Jaynes–Cummings–Hubbard model on the Lieb lattice at filling 1/2

Each site of the infinite Lieb lattice (A sites at the corners of squares and B sites on their edges) holds any number of photons a, and one two-level atom with lowering operator σ, so that n = a†a + σ†σ counts excitations. An A site (1/3 of all) has 4 neighbours, and a B site has 2 neighbours.
H = −Σ_⟨ij⟩ K_ij + Σ u_i, with K_ij = a_i†a_j + h.c. and u = −40(a†σ + σ†a).
Bound e, the lowest energy per site at mean density ⟨n⟩ = 1/2.

Bounds and percentage ranges are rounded outwards (lower ends down, upper ends up), and the tail's coefficients down. Gaps and other percentages come from the printed numbers.

Anderson's bound writes H as a sum of overlapping cluster Hamiltonians h, each at least its lowest level. A chemical potential handles the density: replacing u by v = u + 40n shifts e by 20. Each h conserves N = Σ n, so small N can be diagonalized (levels at or near the minimum are rounded down, to certified floors). For the tail of large N, h is bounded by a sum of one-site floors, since ±K_ij ≤ n_i + n_j, and a tangent to the lower polariton, −40√n, gives u ≥ −89/4 − (1600/89)n.
A bond, from A to B, has h = −K₁₂ + ¼v₁ + ½v₂. For N = 0…3 the lowest levels are 0, −0.5094, −0.184, 5.347. For whole n the floor is (401/89)n − 5.5625 ≥ 4.4n − 5.5625 on A and (891/89)n − 11.125 ≥ 4.4n − 11.125 on B, so h ≥ 4.4N − 16.6875, which is at least 0.9125 from N = 4 on. So e ≥ −20 + 4/3 × (−0.5094) ≥ −20.680.

For the star of bonds around an A site, let h be u + 40.1n at the centre, plus the mean of 2u + 80.2n − 4K over its 4 neighbours. For N = 0…6 the lowest levels are 0, −0.944, −1.209, −1.2199, −0.977, −0.076, 10.866. For whole n the floor is 18.122n − 22.25 ≥ 9.6n − 22.25 on the centre and 10.061n − 11.125 ≥ 9.6n − 11.125 on each of 4 tips, so h ≥ 9.6N − 66.75, which is at least 0.45 from N = 7 on. The stars add up to H with u replaced by u + 40.1n, so e ≥ −20.05 + 1/3 × (−1.2199) ≥ −20.457.

Trial states bound e from above. The best Gutzwiller product of one-site states that was found has probabilities P(0), P(1), … ≈ 0.484, 0.513, 0.003, <0.001, … with |⟨a⟩| = 0.40 and |⟨σ⟩| = 0.37 on A, and 0.510, 0.489, 0.001, <0.001, … with |⟨a⟩| = 0.38 and |⟨σ⟩| = 0.36 on B. From its unrounded amplitudes, on-site energy −19.961 and hopping −0.409 give e ≤ −20.370. Products of clusters of 2 and 1 sites, holding 1/4 of the bonds, give −20.380. Those of 4 sites, holding 9/16 of the bonds, give −20.394.

In the table, a cluster's bonds first have equal weights within a class, each with its share of its ends. Then each u, n and bond gets its own weight. The chemical potential is optimized for every entry. Sectors up to the listed N (lower for a row's smaller clusters) are certified one by one, on symmetric states, which hold the lowest level by Perron–Frobenius. A double star is a bond and every bond that touches it. An asterisk means that the tail's floor is reached, so a higher N could do better. Gaps from the reweighted bounds to −20.394 are relative to T = 0.434, the size of the hopping energy in the cluster product.
clusters | sites | N ≤ | states in the largest sector | e ≥ (equal) | e ≥ (reweighted) | gap | seconds
bonds | 2 | 18 | 72 | −20.680 | −20.680 | 66% | 0.1
pairs of adjacent bonds | 3, 3 | 7 | 106 | −20.516 | −20.511 | 27% | 0.4
stars | 5, 3 | 10 | 989 | −20.479 | −20.455 | 14% | 0.9
double stars | 6 | 18 | 210781 | −20.471 | −20.458* | 15% | 85

Once averaged over the lattice's symmetries, a state has the same ⟨n⟩, ⟨u⟩ and ⟨K⟩ throughout each class, and reweighting exploits that. The optimum of the equally weighted stars has these uncertified averages:
part | averages | its best share of the class's u or K
α: 1 A site of degree 4 | ⟨n⟩ = 0.53, ⟨u⟩ = −21.11 | 0.99
β: 4 B sites of degree 1 | ⟨n⟩ = 0.41, ⟨u⟩ = −16.48 | 1.00
4 bonds α–β | ⟨K⟩ = 0.37 | 1.00
γ: 1 B site of degree 2 | ⟨n⟩ = 0.53, ⟨u⟩ = −21.06 | <0.01
δ: 2 A sites of degree 1 | ⟨n⟩ = 0.74, ⟨u⟩ = −29.34 | 0.01
2 bonds γ–δ | ⟨K⟩ = 0.45 | <0.01
After reweighting, and leaving out any cluster whose bonds get almost no weight, ⟨u⟩ = −21.37 on A sites, ⟨u⟩ = −19.24 on B sites and ⟨K⟩ = 0.38 on bonds. Leaving the weights of n, of u or of the bonds unoptimized gives −20.470, −20.470 or −20.474. With all weights free, also making equivalent sites agree on every P(n) up to n = 4 adds nothing visible. Thus −20.455 ≤ e ≤ −20.394, and the Gutzwiller bound is too high by 5.5% to 20% of T.

With the hopping scaled by s, using reweighted stars:
s | e ≥ | Gutzwiller e ≤
1/4 | −20.106 | −20.085
1/2 | −20.216 | −20.175
3/4 | −20.333 | −20.270
5/4 | −20.583 | −20.475
3/2 | −20.716 | −20.585
2 | −20.999 | −20.822
As e is concave in s, the true hopping energy at s = 1 is at least (−20.999 + 20.394)/1 = −0.605 and at most (−20.394 + 20.106)/0.75 = −0.384.